Choosing moments to bound the energy of a seven-site cluster with eight bonds in the attractive Hubbard model

The seven sites have one orbital each, and the eight bonds are 1–2–3–4–5, 1–3, 2–5, 2–7 and 4–6. The Hamiltonian is H = −Σ tᵢⱼhᵢⱼ + U Σ nᵢ↑nᵢ↓, where hᵢⱼ = Σσ (c†ᵢσ cⱼσ + h.c.) hops along a bond. The hopping tᵢⱼ is 0.5 on 3–4, and 1 on the other bonds, with U = −4.

E₀ is the lowest energy of this finite lattice model with five electrons. Which of 10 families of constraints raise a lower bound on it most cheaply?

Bounds are rounded outwards (lower ones down, upper ones up). Unless stated otherwise, gaps and percentages come from the printed numbers.

The one-electron levels are −2.491, −1.236, −0.444, 0, 0.842, 1.263 and 2.066, so five free electrons leave an open shell, with one in the orbital at −0.444, at a total of −7.90. With the interaction, the best determinant found gives E₀ ≤ −12.1252, and a Lanczos vector of spin 1/2 over 735 determinants gives E₀ ≤ −12.9205. Their difference, 0.7953, serves as the correlation energy.

A ground state chosen with total Sᶻ = ½ makes the matrix ⟨A†B⟩ positive semidefinite for A, B in any list of operators, and has ⟨A†(Σnᵢ − 5)⟩ = ⟨A†(Sᶻ − ½)⟩ = 0, so the least ⟨H⟩ under these conditions is a lower bound. The first list has 1, cᵢσ, nᵢ, nᵢ↑nᵢ↓, cᵢ↑cᵢ↓, the spins Sᵢ and their adjoints. Operators that lead to an impossible sector are set to annihilate the state. There are 294 unknown moments, and the bound is −15.8973, which up to rounding is the free value plus U for two pairs. No state has the optimal moments found. They make site 4 empty, single and double with probabilities p₀ = 0.497, p₁ = 0.008 and p₂ = 0.495, for which Cauchy–Schwarz limits √(⟨h₃₄⟩² + ⟨h₄₅⟩² + ⟨h₄₆⟩²) to √(8p₁)(√p₀ + √p₂) = 0.36, yet they have √(0.206² + 1.220² + 1.516²) = 1.96.

At site 3 the equations of motion are
  [c₃↑, H] = −c₁↑ − c₂↑ − 0.5c₄↑ − 4n₃↓c₃↑,
  [n₃↓c₃↑, H] = −4n₃↓c₃↑ − (n₃↓c₁↑ − S⁻₃c₁↓ + c†₁↓c₃↑c₃↓) − (n₃↓c₂↑ − S⁻₃c₂↓ + c†₂↓c₃↑c₃↓) − 0.5(n₃↓c₄↑ − S⁻₃c₄↓ + c†₄↓c₃↑c₃↓).
They suggest some of these 10 candidates, each taken together with adjoints, spin-rotated images and i ↔ j:
- Hubbard operators: nᵢ↓cᵢ↑ on the 7 sites
- hops: Σσ c†ᵢσ cⱼσ on the 8 bonds
- singlet pairs: cᵢ↑cⱼ↓ − cᵢ↓cⱼ↑ on the 8 bonds
- charge-dressed electrons: nᵢcⱼ↑ on the 8 bonds
- pair-dressed holes: c†ⱼ↓cᵢ↑cᵢ↓ on the 8 bonds
- spin-3/2 operators: S⁺ᵢcⱼ↓ on the 8 bonds
- spin-dressed Hubbard operators: Sᶻᵢ(nⱼ↓ − ½)cⱼ↑ + S⁻ᵢ(nⱼ↑ − ½)cⱼ↓ on the 8 bonds
- distant pair dressings: c†ₖ↓cᵢ↑cᵢ↓ on the 9 pairs i, k two bonds apart
- distant hops: c†ᵢσ cₖσ′ on the 9 pairs i, k two bonds apart
- three-site density matrices: ρ ⪰ 0 on the 12 connected triples

Each round tries every candidate left. The table gives the share of the remaining gap that it closes, and in brackets the moments that it adds. Of those that close at least 2% and a third of the round's largest share, the best per added moment is kept. A row ends when its family is kept, and too large means over 3500 moments. Nothing tried in round 5 reaches 2%, so we stop there. Figures for sets whose bounds aren't printed use unrounded values.

candidate | round 1 | round 2 | round 3 | round 4 | round 5
Hubbard operators | 77% (126)
hops | 43% (208) | 0% (176) | 0.1% (148) | 0% (134) | 0% (73)
singlet pairs | 0% (84) | 0% (68) | 0% (68) | 0.2% (43) | 0% (29)
charge-dressed electrons | 0% (398) | 46% (498)
pair-dressed holes | 0% (360) | 40% (488) | 47% (714)
spin-3/2 operators | 1% (632) | 3% (746) | 4% (1004) | 5% (1246) | too large
spin-dressed Hubbard operators | 10% (501) | 11% (546) | 11% (945) | 9% (1241) | too large
distant pair dressings | 0% (436) | 17% (580) | 23% (943) | 31% (1130) | too large
distant hops | 3% (694) | 0% (658) | 0.2% (582) | 0.3% (582) | too large
three-site density matrices | 80% (2082) | 65% (1980) | 55% (1710) | 49% (1444)

round | added | moments | largest block | seconds for the kept set | E₀ ≥ | gap/correlation energy
1 | Hubbard operators | 420 | 20 | 0.1 | −13.6032 | 86%
2 | charge-dressed electrons | 918 | 30 | 0.6 | −13.2895 | 46%
3 | pair-dressed holes | 1632 | 46 | 1.7 | −13.1170 | 25%
4 | three-site density matrices | 3076 | 46 | 17 | −13.0211 | 13%

The charge-dressed electrons work together with the Hubbard operators: they raise the bound by under 0.001 in round 1, but by 0.3137 in round 2. Once the Hubbard operators are in, the gain from three-site density matrices falls from 2.381 to 0.444. Leaving one family out of the final set multiplies its gap by 2.5 (Hubbard operators), 1.49 (charge-dressed electrons), 1.64 (pair-dressed holes) and 1.95 (three-site density matrices).

Here are some uncertified moments of the optima found, beside the trial state's. Spin correlations are left out where the energy needn't fix them yet.

moment | round 1 | round 2 | round 4 | trial state
⟨n₁⟩ | 0.633 | 0.672 | 0.698 | 0.723
⟨n₂⟩ | 0.893 | 0.918 | 0.935 | 0.958
⟨n₃⟩ | 0.662 | 0.675 | 0.663 | 0.659
⟨n₄⟩ | 0.938 | 1.004 | 1.106 | 1.198
⟨n₅⟩ | 0.810 | 0.786 | 0.736 | 0.671
⟨n₁↑n₁↓⟩ | 0.200 | 0.214 | 0.208 | 0.209
⟨n₂↑n₂↓⟩ | 0.293 | 0.285 | 0.281 | 0.287
⟨n₃↑n₃↓⟩ | 0.207 | 0.211 | 0.185 | 0.178
⟨n₄↑n₄↓⟩ | 0.319 | 0.352 | 0.419 | 0.471
⟨n₅↑n₅↓⟩ | 0.308 | 0.266 | 0.228 | 0.188
⟨h₁₂⟩ | 0.841 | 0.899 | 0.877 | 0.900
⟨h₁₃⟩ | 1.117 | 1.040 | 1.092 | 1.149
⟨h₂₃⟩ | 0.807 | 0.849 | 0.825 | 0.846
⟨h₂₅⟩ | 0.780 | 0.793 | 0.820 | 0.780
⟨h₂₇⟩ | 0.857 | 0.805 | 0.804 | 0.773
⟨S₁·S₂⟩ | – | – | −0.042 | −0.043
⟨S₁·S₃⟩ | – | – | −0.065 | −0.068
⟨S₂·S₃⟩ | – | – | −0.035 | −0.039
⟨S₂·S₅⟩ | – | – | −0.032 | −0.030

The mean occupations per one-electron orbital, each rounded on its own, are:

level | round 1 | round 2 | round 4 | trial state
−2.491 | 1.877 | 1.897 | 1.871 | 1.860
−1.236 | 1.545 | 1.600 | 1.657 | 1.723
−0.444 | 0.879 | 0.872 | 0.908 | 0.888
0.000 | 0.460 | 0.296 | 0.214 | 0.164
0.842 | 0.125 | 0.164 | 0.149 | 0.134
1.263 | 0.071 | 0.110 | 0.126 | 0.142
2.066 | 0.045 | 0.060 | 0.076 | 0.089

With the multipliers checked in interval arithmetic, the families kept give −13.0211 ≤ E₀ ≤ −12.9205. For other values of U, here is the bracket with the first list and Hubbard operators, and the share of it that one more family closes. Families that would need 1800 moments or more in the original model are left out.

U | −8 | −2 | 1 | 2 | 4 | 8 | 16
E₀ ≤ | −19.793 | −10.063 | −7.127 | −6.547 | −5.783 | −5.031 | −4.479
E₀ ≥ | −20.897 | −10.360 | −7.201 | −6.763 | −6.293 | −5.937 | −5.683
hops | 0% | 0% | 0% | 0% | 1% | 0.4% | 0.1%
singlet pairs | 0% | 0% | 0% | 0% | 2% | 2% | 1%
charge-dressed electrons | 46% | 50% | 55% | 55% | 56% | 56% | 57%
pair-dressed holes | 41% | 40% | 41% | 34% | 26% | 20% | 10%
spin-3/2 operators | 12% | 3% | 5% | 3% | 2% | 1% | 1%
spin-dressed Hubbard operators | 15% | 12% | 28% | 32% | 42% | 52% | 59%
distant pair dressings | 15% | 21% | 20% | 16% | 9% | 5% | 2%
distant hops | 0% | 0% | 0% | 0% | 0% | <0.1% | 0.1%